Charge transfer with six strictly correlated electrons on 6 sites of a kagome lattice

A finite lattice model has six electrons, at most two per site. Along two unit vectors at 60°, the sites are A (2,0), B (1,1), C (1,2), D (2,2), E (1,3), F (0,4):

   A
  B
   C D
    E
   F

The Coulomb pair energy 60/r is rounded to w = 60, 35, 30, 23, 17 at squared distances r² = 1, 3, 4, 7, 12. A pair on one site has w = 180. For 0 ≤ x ≤ 1 the mean occupations are ρ = A 0.6, B 1.1, C x, D 1.2, E 1.2, F 1.9 − x. A plan is a mixture of configurations (lists of occupied sites) with these means, and V(x) is the least mean repulsion of any plan.

The pair energies are
    A   B   C   D   E   F
A 180  60  35  30  23  17
B     180  60  35  30  23
C         180  60  60  35
D             180  60  30
E                 180  60
F                     180

Lower bounds. For a potential u on the sites, let c be the least of repulsion minus summed u over the 141 configurations. Averaging over a plan gives V(x) ≥ c + Σ u_i ρ_i(x), a line of slope u_C − u_F. Each u below is optimal at the stated x, and a configuration that attains c is in brackets.
1. At x = 0, u = (0, 144, 103, 188, 243, 200) has c = 721 − 1018 = −297 (ABDEEF) and Σuρ = 1055.6 − 97x, so V ≥ 758.6 − 97x.
2. At x = 1, u = (0, 163, 140, 200, 225, 37) has c = 806 − 953 = −147 (ABCDEE) and Σuρ = 759.6 + 103x, so V ≥ 612.6 + 103x.
3. Lines 1 and 2 cross at x = 0.73, where u = (0, 145, 117, 200, 220, 163) has c = 618 − 845 = −227 (ABCDEF) and Σuρ = 973.2 − 46x, so V ≥ 746.2 − 46x.
4. Lines 1 and 3 cross at x ≈ 0.24, where u = (0, 143, 103, 188, 206, 163) has c = 618 − 803 = −185 (ABCDEF) and Σuρ = 939.8 − 60x, so V ≥ 754.8 − 60x.
5. Lines 2 and 3 cross at x ≈ 0.90, where u = (0, 145, 122, 200, 225, 163) has c = 618 − 855 = −237 (ABCDEF) and Σuρ = 979.2 − 41x, so V ≥ 742.2 − 41x.
6. Lines 1 and 4 cross at x ≈ 0.10, where u = (0, 144, 103, 188, 207, 164) has c = 721 − 910 = −189 (ABDEEF) and Σuρ = 944 − 61x, so V ≥ 755 − 61x.
7. Lines 3 and 4 cross at x ≈ 0.61, where u = (0, 143, 115, 200, 218, 163) has c = 618 − 839 = −221 (ABCDEF) and Σuρ = 968.6 − 48x, so V ≥ 747.6 − 48x.

Upper bounds. At both ends, and wherever the highest line changes, a plan attains it:
x = 0: 0.5 ABDEFF + 0.2 BDDEFF + 0.1 ABDEEF + 0.1 BBDEFF + 0.1 BDEEFF costs 0.5·678 + 0.2·866 + 0.1·721 + 0.1·822 + 0.1·921 = 758.6.
Lines 1 and 6, x = 3.6/36 = 0.1: 0.4 ABDEFF + 0.2 ABDEEF + 0.2 BDDEFF + 0.1 BBDEFF + 0.1 BCDEFF costs 0.4·678 + 0.2·721 + 0.2·866 + 0.1·822 + 0.1·781 = 748.9.
Lines 6 and 4, x = 0.2: 0.4 ABDEFF + 0.2 ABDEEF + 0.2 BCDEFF + 0.1 BBDDEF + 0.1 BDDEFF costs 0.4·678 + 0.2·721 + 0.2·781 + 0.1·846 + 0.1·866 = 742.8.
Lines 4 and 7, x = 7.2/12 = 0.6: 0.4 ABCDEF + 0.2 ABDEEF + 0.2 BCDEFF + 0.1 BBDDEF + 0.1 BDDEFF costs 0.4·618 + 0.2·721 + 0.2·781 + 0.1·846 + 0.1·866 = 718.8.
Lines 7 and 3, x = 1.4/2 = 0.7: 0.4 ABCDEF + 0.2 ABDEEF + 0.2 BCDEFF + 0.1 BBDDEF + 0.1 BCDDEF costs 0.4·618 + 0.2·721 + 0.2·781 + 0.1·846 + 0.1·818 = 714.
Lines 3 and 5, x = 4/5 = 0.8: 0.5 ABCDEF + 0.2 BCDDEF + 0.1 ABDEEF + 0.1 BBDEEF + 0.1 BCDEFF costs 0.5·618 + 0.2·818 + 0.1·721 + 0.1·866 + 0.1·781 = 709.4.
Lines 5 and 2, x = 129.6/144 = 0.9: 0.6 ABCDEF + 0.2 BCDDEF + 0.1 BBDEEF + 0.1 BCDEEF costs 0.6·618 + 0.2·818 + 0.1·866 + 0.1·843 = 705.3.
x = 1: 0.5 ABCDEF + 0.2 BCDDEF + 0.1 ABCDEE + 0.1 BBCDEF + 0.1 BCDEEF costs 0.5·618 + 0.2·818 + 0.1·806 + 0.1·781 + 0.1·843 = 715.6.
Mixing neighbouring plans attains it in between, so V is exact throughout. Its greatest sag below its end-to-end chord is 14.8, and relative to that the largest gap was 168% with 2 lines, 35% with 3, 3.3% with 4 and 1.2% with 5 or 6.

At a kink two potentials are optimal, so their difference stops a combination of counts n from fluctuating:
x | slope | in every optimal plan
0.1 | −97 → −61 | n(EF) = 3
0.2 | −61 → −60 | n(ACD) = 2
0.6 | −60 → −48 | n(CDE) = 3
0.7 | −48 → −46 | n(BCE) = 3
0.8 | −46 → −41 | n(CE) = 2
0.9 | −41 → 103 | n(BC) − 7n(F) = −5
For any bias b between −41 and 103, V(x) − bx is least at x = 0.9.